Γ₈⊗(e + t₂) Jahn–Teller model: which of two sectors lies lower

An electronic quartet is coupled to five degenerate vibrations aᵢ through Hermitian 4×4 matrices with ΓᵢΓₖ + ΓₖΓᵢ = 2δᵢₖ. Their number of quanta, N = Σaᵢ†aᵢ, has no cut-off, and in units of one quantum
H = N + 0.2ΣᵢΓᵢ(aᵢ + aᵢ†).
E₁ is the lowest energy among the states that H connects to a state with no quanta, and E₂ the same for a state of one quantum that ΣΓᵢaᵢ annihilates. Enclose E₂ − E₁.

Bounds are rounded outwards (lower ones down, upper ones up), and pivots are rounded down. Gaps come from the printed numbers.

First sector. With A = ΣΓᵢaᵢ, anticommutation gives AA† + A†A = 2N + 5. So repeated A† generates a chain from N = 0, along which A†A takes the values 0, 5, 2, 7, 4, …. In this chain d(n) = ⟨n|H|n⟩ and β(n) = ⟨n−1|H|n⟩², counting sites from 0.
d(2j) = 2j, β(2j) = 0.04(2j).
d(2j+1) = 2j + 1, β(2j+1) = 0.04(2j+5).
Thus d = 0, 1, 2, 3, 4, 5, 6, 7, … and β = 0, 0.2, 0.08, 0.28, 0.16, 0.36, 0.24, 0.44, ….

Second sector. The other chain is built likewise from N = 1, along which A†A takes the values 0, 7, 2, 9, 4, ….
d(2j) = 2j + 1, β(2j) = 0.04(2j).
d(2j+1) = 2j + 2, β(2j+1) = 0.04(2j+7).
Thus d = 1, 2, 3, 4, 5, 6, 7, 8, … and β = 0, 0.28, 0.08, 0.36, 0.16, 0.44, 0.24, 0.52, ….

In the first sector, ψ = (20, −8, 1) has Σψ² = 465 and Σdψ² = 64 + 2 = 66, and the links subtract 2(160√0.2 + 8√0.08) ≥ 147.63, so ⟨H⟩ ≤ (66 − 147.63)/465 ≤ −0.175. For any weight q > 0, a link can lower the energy by at most qψ(n)² + (β/q)ψ(n−1)², by a completed square. So H ≥ diag R, with R(n) = d(n) − q(n) − β(n+1)/q(n+1) and q(0) = 0. In the second sector, q(2j) = 0.8(2j) and q(2j+1) = 0.32(2j+7) give
R(2j) = 2j + 1 − 0.8(2j) − 0.125 = 0.4j + 0.875,
R(2j+1) = 2j + 2 − 0.32(2j+7) − 0.05 = 1.36j − 0.29.
Beyond site 3, R(n) ≥ R(4) = 1.675 ≥ x = 0.765, so there the pivots of H − x, eliminated inwards by p(n) = d(n) − x − β(n+1)/p(n+1), are at least q(n). From q(4) = 3.2, rounding down:
p(3): 3.235 − 0.16/3.2 → 3.185
p(2): 2.235 − 0.36/3.185 → 2.121
p(1): 1.235 − 0.08/2.121 → 1.197
p(0): 0.235 − 0.28/1.197 → 0.001
All are positive, so E₂ ≥ 0.765 > −0.175 ≥ E₁.

Conversely, for E₂, ψ = (20, −9, 1) has Σψ² = 482 and Σdψ² = 400 + 162 + 3 = 565, and the links subtract 2(180√0.28 + 9√0.08) ≥ 195.58, so ⟨H⟩ ≤ (565 − 195.58)/482 ≤ 0.767. For E₁, q(2j) = 0.8(2j) and q(2j+1) = 0.4(2j+5) give
R(2j) = 2j − 0.8(2j) − 0.1 = 0.4j − 0.1,
R(2j+1) = 2j + 1 − 0.4(2j+5) − 0.05 = 1.2j − 1.05.
Beyond site 3, R(n) ≥ R(4) = 0.7 ≥ x = −0.177, and from q(4) = 3.2:
p(3): 3.177 − 0.16/3.2 → 3.127
p(2): 2.177 − 0.28/3.127 → 2.087
p(1): 1.177 − 0.08/2.087 → 1.138
p(0): 0.177 − 0.2/1.138 → 0.001
Hence 0.94 ≤ E₂ − E₁ ≤ 0.767 + 0.177 = 0.944.

With more digits, and the two gaps' sum relative to the splitting of about 0.942:
last site kept | E₁ | E₂ | both gaps/splitting | decided | time
1 | [−0.1774, −0.1708] | [0.7639, 0.7720] | 0.016 | yes | 5 ms
2 | [−0.17586, −0.17561] | [0.76591, 0.76627] | 6.5e-4 | yes | 5 ms
3 | [−0.1758272, −0.1758236] | [0.7659510, 0.7659561] | 9.2e-6 | yes | 6 ms
So 0.9417746 ≤ E₂ − E₁ ≤ 0.9417833 from the last row, against 1 without the coupling. The last row's upper states have ⟨N⟩ ≈ 0.139, against ⟨N⟩ ≈ 1.17 (uncertified).

With the couplings scaled by λ:
λ | E₂ − E₁
0.25 | [0.995, 0.996]
0.5 | [0.981, 0.982]
0.75 | [0.963, 0.964]
1 | [0.941, 0.942]
1.25 | [0.919, 0.920]
1.5 | [0.896, 0.897]
2 | [0.851, 0.852]